The Neumann gap of a polyomino of 14 squares

· A · · B · · ·
· C · D E · · ·
F G H I J K L M
· · N · · · · ·

With ∂ψ/∂n = 0 on the boundary of these 14 unit squares, the continuum −∇² has λ₁ = 0. Bound λ₂. Refine the bounds with high-order elements.

Bounds are rounded outwards (lower ones down, upper ones up). Widths come from the printed bounds.

Let m be the mean of ψ on a square. Over adjacent pairs, Σ(m − m′)² ≤ ∫|∇ψ|², and the variance within the squares is at most ∫|∇ψ|²/π². Adding the variances between and within them gives 1/λ₂ ≤ 1/a + 1/π², where a is the gap of the squares' graph Laplacian.

Dropping EJ leaves a tree. Join every pair of squares by its path. By Cauchy–Schwarz, 14/a is at most the largest total length of the paths through one link.

link | smaller side | sizes | each side's summed distances to it | total length
HI | ACFGHN | 6, 8 | 9, 16 | 6×8 + 8×9 + 6×16 = 216
IJ | JKLM | 4, 10 | 6, 21 | 4×10 + 10×6 + 4×21 = 184
GH | ACFG | 4, 10 | 4, 25 | 4×10 + 10×4 + 4×25 = 180
JK | KLM | 3, 11 | 3, 31 | 3×11 + 11×3 + 3×31 = 159
DI | BDE | 3, 11 | 3, 25 | 3×11 + 11×3 + 3×25 = 141
KL | LM | 2, 12 | 1, 42 | 2×12 + 12×1 + 2×42 = 120
CG | AC | 2, 12 | 1, 36 | 2×12 + 12×1 + 2×36 = 108
DE | BE | 2, 12 | 1, 36 | 2×12 + 12×1 + 2×36 = 108
LM | M | 1, 13 | 0, 54 | 13 + 54 = 67
AC | A | 1, 13 | 0, 48 | 13 + 48 = 61
BE | B | 1, 13 | 0, 48 | 13 + 48 = 61
FG | F | 1, 13 | 0, 38 | 13 + 38 = 51
HN | N | 1, 13 | 0, 32 | 13 + 32 = 45

So a ≥ 7/108 and λ₂ ≥ 0.0643. The full Laplacian has the diagonal (1, 1, 2, 2, 3, 1, 3, 3, 3, 3, 2, 2, 1, 1). With 0.108 taken off it, the pivots are 0.892, 0.892, 0.771, 1.89, 1.24, 0.892, 0.474, 0.781, 0.859, −0.279, 5.48, 1.71, 0.307, 0.0072. Only J's is negative, so a > 0.108 and λ₂ ≥ 0.106. From above, try a bilinear ψ with these corner values:

  · −19 −18   ·   6   6   ·   ·   ·
  · −17 −17   3   5   6   ·   ·   ·
−16 −15 −12  −1   4   9  16  20  22
−16 −15  −9  −5   4  10  16  21  22
  ·   ·  −7  −8   ·   ·   ·   ·   ·

Summed from A to N, ∫|∇ψ|² = (16 + 4 + 96 + 120 + 76 + 6 + 144 + 388 + 334 + 184 + 256 + 124 + 16 + 40)/6 = 902/3, ∫ψ² = (11350 + 1192 + 8418 + 330 + 1330 + 8652 + 5922 + 1822 + 172 + 1732 + 5980 + 12052 + 16264 + 1906)/36 = 38561/18 and ∫ψ = −5/4. Without its mean, ψ gives λ₂ ≤ 0.141. On triangles of diameter h, Crouzeix–Raviart elements with Liu's correction, and conforming linear ones, give these lower and upper bounds:

h | edges | lower | upper | width/upper | time
1 | 98 | 0.113 | 0.144 | 22% | 8 ms
1/2 | 364 | 0.122 | 0.135 | 9.6% | 20 ms
1/4 | 1400 | 0.1260 | 0.1309 | 3.7% | 30 ms
1/8 | 5488 | 0.1275 | 0.1294 | 1.5% | 0.2 s (also bounding λ₃ to λ₆)

The finest mesh also proves λ₃ ≥ ρ = 0.323. For a normalized trial state u of energy Λ < ρ and a field σ with div σ = −Λu and σ·n = 0 on the walls, let η² = ∫|σ − ∇u|². Lehmann–Goerisch gives 1/λ₂ ≤ 1/Λ + ρη²/(Λ²(ρ − Λ)).

degree | triangles | η² | lower | upper Λ | width/upper | time
2 | 56 | 0.0039 | 0.1249 | 0.13122 | 4.8% | 20 ms
3 | 224, graded | 4.8×10⁻⁵ | 0.128405 | 0.128485 | 0.062% | 40 ms
4 | 392, graded | 1.4×10⁻⁶ | 0.1284484 | 0.1284508 | 0.0019% | 80 ms